A wire network of eight cells at flux 3/10 per square

· 1 2 3
· 4 5 ·
6 7 8 ·

Equal digits mark the unit squares of one cell, and thin wires follow the cells' outlines. With f = 3/10 flux quanta per square, bound the lowest eigenvalue λ of (−i d/ds − a)², where a is the vector potential along a wire and junctions are Kirchhoff. In a superconductor, λ sets the Little–Parks shift of Tc.

Bounds are rounded outwards (lower ones down, upper ones up). Percentages come from the printed bounds.

From the picture's lower left corner, the junctions are at A(2, 3), B(3, 3), C(1, 2), D(2, 2), E(3, 2), F(1, 1), G(2, 1), H(3, 1), I(1, 0), J(2, 0). A ring of length P whose flux is δ from an integer costs at least (2πδ/P)². Share out each wire's kinetic energy among rings:

cells enclosed | wires | P | flux | level | share | share×level ≥
1 | AC AD CD | 4 | 3/10 | 9π²/400 | 1/4 | 0.055
3 | BE BE′ | 4 | 3/10 | 9π²/400 | 1/2 | 0.111
6 | FI FI′ | 4 | 3/10 | 9π²/400 | 1/2 | 0.111
8 | GH GJ HJ | 4 | 3/10 | 9π²/400 | 1/4 | 0.055
1, 2 | AB AC BE CD DE | 6 | 3/5 | 4π²/225 | 1/4 | 0.043
1, 4 | AC AD CF DG FG | 6 | 3/5 | 4π²/225 | 1/4 | 0.043
2, 3 | AB AD BE′ DE | 6 | 3/5 | 4π²/225 | 1/4 | 0.043
2, 5 | AB AD BE DG EH GH | 6 | 3/5 | 4π²/225 | 1/4 | 0.043
4, 5 | CD CF DE EH FG GH | 6 | 3/5 | 4π²/225 | 1/4 | 0.043
4, 7 | CD CF DG FI GJ IJ | 6 | 3/5 | 4π²/225 | 1/4 | 0.043
5, 8 | DE DG EH GJ HJ | 6 | 3/5 | 4π²/225 | 1/4 | 0.043
6, 7 | FG FI′ GJ IJ | 6 | 3/5 | 4π²/225 | 1/4 | 0.043
7, 8 | FG FI GH HJ IJ | 6 | 3/5 | 4π²/225 | 1/4 | 0.043
1, 2, 3, 4, 5, 6, 7, 8 | AB AC BE′ CF EH FI′ HJ IJ | 14 | 12/5 | 4π²/1225 | 1/4 | 0.008

No wire's shares may exceed 1 in all, and each wire collects share×level from every ring through it. The phase θ is for later.

wire | cells beside it | ℓ | θ = 2πf∫x dy | share used | cost per probability
AB | 2 | 1 | 0 | 1 | 0.043 + 0.043 + 0.043 + 0.008 = 0.137
AC | 1 | 2 | −3π/5 | 1 | 0.055 + 0.043 + 0.043 + 0.008 = 0.149
AD | 1, 2 | 1 | −6π/5 | 1 | 0.055 + 0.043 + 0.043 + 0.043 = 0.184
BE | 2, 3 | 1 | −9π/5 | 1 | 0.111 + 0.043 + 0.043 = 0.197
BE′ | 3 | 3 | −12π/5 | 1 | 0.111 + 0.043 + 0.008 = 0.162
CD | 1, 4 | 1 | 0 | 1 | 0.055 + 0.043 + 0.043 + 0.043 = 0.184
CF | 4 | 1 | −3π/5 | 1 | 0.043 + 0.043 + 0.043 + 0.008 = 0.137
DE | 2, 5 | 1 | 0 | 1 | 0.043 + 0.043 + 0.043 + 0.043 = 0.172
DG | 4, 5 | 1 | −6π/5 | 1 | 0.043 + 0.043 + 0.043 + 0.043 = 0.172
EH | 5 | 1 | −9π/5 | 1 | 0.043 + 0.043 + 0.043 + 0.008 = 0.137
FG | 4, 7 | 1 | 0 | 1 | 0.043 + 0.043 + 0.043 + 0.043 = 0.172
FI | 6, 7 | 1 | −3π/5 | 1 | 0.111 + 0.043 + 0.043 = 0.197
FI′ | 6 | 3 | 0 | 1 | 0.111 + 0.043 + 0.008 = 0.162
GH | 5, 8 | 1 | 0 | 1 | 0.055 + 0.043 + 0.043 + 0.043 = 0.184
GJ | 7, 8 | 1 | −6π/5 | 1 | 0.055 + 0.043 + 0.043 + 0.043 = 0.184
HJ | 8 | 2 | −9π/5 | 1 | 0.055 + 0.043 + 0.043 + 0.008 = 0.149
IJ | 7 | 1 | 0 | 1 | 0.043 + 0.043 + 0.043 + 0.008 = 0.137

The cheapest wire bounds the whole, so λ ≥ 0.137, set by AB, CF, EH and IJ. From above, London's trial state has constant modulus. If its phase winds (0, 1, 0, 0, 0, 0, 1, 0) times around the cells, its loop currents 2πj obey Kirchhoff's equations, with lengths as resistances and winding − flux as the source:

4j₁ − j₂ − j₄ = −3/10
−j₁ + 4j₂ − j₃ − j₅ = 1 − 3/10
−j₂ + 4j₃ = −3/10
−j₁ + 4j₄ − j₅ − j₇ = −3/10
−j₂ − j₄ + 4j₅ − j₈ = −3/10
4j₆ − j₇ = −3/10
−j₄ − j₆ + 4j₇ − j₈ = 1 − 3/10
−j₅ − j₇ + 4j₈ = −3/10

Thus j ≈ (−0.0620155, 0.1294574, −0.0426357, −0.0775194, −0.0775194, −0.0426357, 0.1294574, −0.0620155), and Σj×(right side) ≈ 0.290543. Times 4π², over the total length 23, this gives λ ≤ 0.4988. The windings (0, 0, 0, 0, 1, 0, 0, 0) give the next-lowest value, 0.5421.

Solving on each wire gives an exact count. The levels below k² number Σ⌊kℓ/π⌋ plus the negative pivots of the Hermitian matrix with diagonal Σ cot kℓ and off-diagonals −Σexp(iθ)/sin kℓ.

Here every kℓ is below π, so only the pivots count.

k | pivots, A to J | count
0.6108 | 3.22, 1.65, 2.67, 3.15, 1.88, 2.47, 3.89, 1.04, 1.01, 0.00094 | 0
0.6109 | 3.22, 1.64, 2.67, 3.14, 1.88, 2.47, 3.89, 1.03, 1.01, −0.0042 | 1

The count gives 0.37307 ≤ λ ≤ 0.37320. The rings reach 37% of that upper bound, and London's exceeds it by 34%.

The three methods at this and other fields:

flux f | rings' bound, best shares | λ | London's bound | windings
1/16 | 0.0189 | 0.0336 to 0.0337 | 0.0339 | (0, 0, 0, 0, 0, 0, 0, 0)
1/8 | 0.0716 | 0.130 to 0.131 | 0.136 | (0, 0, 0, 0, 0, 0, 0, 0)
3/16 | 0.110 | 0.244 to 0.245 | 0.305 | (0, 0, 0, 0, 0, 0, 0, 0)
1/4 | 0.180 | 0.341 to 0.342 | 0.437 | (0, 0, 0, 0, 1, 0, 0, 0)
3/10 | 0.148 | 0.37307 to 0.37320 | 0.499 | (0, 1, 0, 0, 0, 0, 1, 0)
3/8 | 0.182 | 0.456 to 0.457 | 0.575 | (0, 1, 0, 0, 0, 0, 1, 0)
1/2 | 0.308 | 0.514 to 0.515 | 0.568 | (0, 1, 0, 1, 0, 1, 0, 1)